The size of the ground state of a sum of inverse powers, from energies alone

In the continuum in three dimensions, H = −∇² + V(r) (ħ = 1, mass ½), with V(r) = −4/√r + 0.5/r. Without its wavefunction, bound the ground state's kinetic energy ⟨T⟩, ⟨r²⟩, ⟨1/r⟩, the probability P of r < 3, and the polarizability α, defined by the second-order shift −½αF² under a potential Fz. Each gap is relative to the middle of its interval.

Bounds are rounded outwards (lower ones down, upper ones up), and the least transition energy Δ is rounded down. Gaps and other percentages come from the printed numbers.

Validated node counts give −2.344819 < E < −2.3448189 for the ground state, and put the lowest p level above −1.6363381. So every dipole transition costs at least Δ = 0.70848. The Thomas–Reiche–Kuhn sum Σ(Eₙ − E)|⟨n|z|0⟩|² = 1 then gives ⟨r²⟩ ≤ 3/Δ ≤ 4.2345 and ⟨T⟩ ≥ 3Δ/4 ≥ 0.53136 (Bertlmann–Martin).

For any f, the ground-state energy E(δ) of H + δf is concave in δ, with slope ⟨f⟩ at 0. So ⟨f⟩ lies between (E(δ) − E)/δ and (E − E(−δ))/δ, which need only lower bounds on E(±δ) and the upper bound on E. A numerical wavefunction was used to choose the size of δ, but any δ gives valid bounds.

For f = T, which changes the mass:
δ | E(δ) above | lower | E(−δ) above | upper | gap
0.1 | −2.28357 | 0.612 | −2.41398 | 0.692 | 12%
0.02 | −2.331991 | 0.641 | −2.357963 | 0.658 | 2.6%
0.004 | −2.3422285 | 0.6476 | −2.3474220 | 0.6508 | 0.49%

For f = r², H − δf is unbounded below, which gives no upper bound:
δ | E(δ) above | lower
0.02 | −2.27340 | 3.57
0.004 | −2.3296431 | 3.793
0.0008 | −2.3417390 | 3.849

For f = 1/r:
δ | E(δ) above | lower | E(−δ) above | upper | gap
0.1 | −2.26688 | 0.779 | −2.42580 | 0.810 | 3.9%
0.02 | −2.3289896 | 0.7914 | −2.3607698 | 0.7976 | 0.78%
0.004 | −2.3416434 | 0.7938 | −2.3479994 | 0.7952 | 0.18%

For P, f is 1 inside r = 3 and 0 outside:
δ | E(δ) above | lower | E(−δ) above | upper | gap
0.1 | −2.25494 | 0.898 | −2.43600 | 0.912 | 1.5%
0.02 | −2.3267292 | 0.9044 | −2.3629602 | 0.9071 | 0.30%
0.004 | −2.3411968 | 0.90552 | −2.3484432 | 0.90608 | 0.062%

From ⟨T⟩ ≤ 0.6508, Heisenberg's inequality gives ⟨r²⟩ ≥ 2.25/⟨T⟩ ≥ 3.4572, and its Coulomb version gives ⟨1/r⟩ ≤ √⟨T⟩ ≤ 0.80673. The first is exact for a Gaussian and the second for an exponential. At the uncertified true values, ⟨T⟩ ≈ 0.64919, ⟨r²⟩ ≈ 3.8648 and ⟨1/r⟩ ≈ 0.79450, these two inequalities miss by 10% and 1.4%, while the sum rule misses ⟨r²⟩ by 9.6% and ⟨T⟩ by 18%.

Altogether 3.849 ≤ ⟨r²⟩ ≤ 4.2345. Since α = 2Σ|⟨n|z|0⟩|²/(Eₙ − E), Cauchy–Schwarz with the sum rule gives α ≥ ⟨r²⟩²/4.5 ≥ 3.29 (Kirkwood), and replacing each denominator by Δ gives α ≤ 2⟨r²⟩/(3Δ) ≤ 3.99.

The same steps for other parameters, each with its own small δ:
- V = −4/√r + 2/r has Δ = 0.25432 and 0.1907 ≤ ⟨T⟩ ≤ 0.2021, so 11.13 ≤ ⟨r²⟩ ≤ 11.8, which miss the uncertified 11.520 by 3.4% and 2.4%. Concavity gives ⟨r²⟩ ≥ 11.49, so 29.3 ≤ α ≤ 31.0.
- V = −4/√r + 6/r has Δ = 0.017678 and 0.01325 ≤ ⟨T⟩ ≤ 0.02052, so 109.6 ≤ ⟨r²⟩ ≤ 169.8, which miss the uncertified 156.03 by 30% and 8.8%. Concavity gives ⟨r²⟩ ≥ 155.9, so 5401 ≤ α ≤ 6404.